Anticommutation bounds for the Kitaev–Heisenberg model on an 8-site fragment of the square lattice

With Pauli matrices X, Y, Z on 8 sites, H is the sum of
2XᵢXⱼ − YᵢYⱼ − ZᵢZⱼ on i–j = 2–3, 4–5, 6–7
−XᵢXⱼ + 2YᵢYⱼ − ZᵢZⱼ on i–j = 1–2, 3–7, 4–8
−XᵢXⱼ − YᵢYⱼ + 2ZᵢZⱼ on i–j = 2–6, 3–4, 7–8
Bound its lowest eigenvalue E₀.

Bounds, including those on the stars' eigenvalues, are rounded outwards (lower ones down, upper ones up). Percentages come from the printed bounds.

The 27 terms alone give E₀ ≥ −9×2 − 18×1 = −36. If strings P anticommute in pairs, (Σ cP)² = Σ c². Split H into such groups, and add up their minima:
  2X₂X₃ + 2Y₁Y₂ + 2Z₂Z₆ ≥ −√12
  −Y₂Y₃ − Z₁Z₂ − X₂X₆ ≥ −√3
  −Z₂Z₃ − X₁X₂ − Y₂Y₆ ≥ −√3
  2X₄X₅ + 2Y₄Y₈ + 2Z₃Z₄ ≥ −√12
  −Y₄Y₅ − Z₄Z₈ − X₃X₄ ≥ −√3
  −Z₄Z₅ − X₄X₈ − Y₃Y₄ ≥ −√3
  2X₆X₇ + 2Y₃Y₇ + 2Z₇Z₈ ≥ −√12
  −Y₆Y₇ − Z₃Z₇ − X₇X₈ ≥ −√3
  −Z₆Z₇ − X₃X₇ − Y₇Y₈ ≥ −√3
So E₀ ≥ −3×√12 − 6×√3 ≥ −20.785.

Or split H into stars, each with half of each of one site's bonds. Their lowest eigenvalues are at least −2 for {1,5}, −3.346 for {2,3,4,7} and −2.68 for {6,8}, so E₀ ≥ −22.744.

From above, take a stabilizer state with Y₄Y₅ = X₁X₂ = X₂X₆ = X₇X₈ = Y₇Y₈ = +1 and X₂X₃ = X₄X₅ = −1. Then Z₄Z₅ = −X₄X₅·Y₄Y₅ = +1 and Z₇Z₈ = −X₇X₈·Y₇Y₈ = −1. The other 18 terms average 0, as each anticommutes with one of these (Y₂Y₃ with X₁X₂, Z₂Z₃ with X₁X₂, X₆X₇ with Y₇Y₈, Y₆Y₇ with X₂X₆, Z₆Z₇ with X₂X₆, Y₁Y₂ with X₂X₃, Z₁Z₂ with X₂X₃, X₃X₇ with Y₇Y₈, …). So E₀ ≤ −3×2 − 6×1 = −12.

Diagonalization certifies −18.85577 ≤ E₀ ≤ −18.85576. Relative to that upper bound, the groups are 10% off, the stars 21% and the stabilizer state 36%. A moment bound minimizes ⟨H⟩ requiring only ⟨O†O⟩ ≥ 0, for O in the span of 1 and:
  the 24 single Paulis (84 moments after symmetry): E₀ ≥ −33.186, 76% off
  the 27 terms, knowing only which anticommute (Lovász): E₀ ≥ −20.785, 10% off
  the terms, with their true products (249 moments): E₀ ≥ −20.197, 7.1% off
  + all strings on a site or bond (504 moments, 0.1 s): E₀ ≥ −19.488, 3.4% off
  + products of touching terms (1839 moments, 3 s): E₀ ≥ −18.8576, 0.0098% off
  + products of any two terms (3756 moments, 24 s): E₀ ≥ −18.85577, <0.001% off

Uncertified means of each type of term:
term | Lovász | last relaxation | a ground state
XX on 2–3, 4–5, 6–7 | −0.577 | −0.595 | −0.595
YY on 2–3, 4–5, 6–7 | 0.577 | 0.385 | 0.385
ZZ on 2–3, 4–5, 6–7 | 0.577 | 0.344 | 0.344
XX on 1–2, 3–7, 4–8 | 0.577 | 0.674 | 0.674
YY on 1–2, 3–7, 4–8 | −0.577 | −0.559 | −0.559
ZZ on 1–2, 3–7, 4–8 | 0.577 | 0.496 | 0.496
XX on 2–6, 3–4, 7–8 | 0.577 | 0.633 | 0.633
YY on 2–6, 3–4, 7–8 | 0.577 | 0.489 | 0.489
ZZ on 2–6, 3–4, 7–8 | −0.577 | −0.477 | −0.477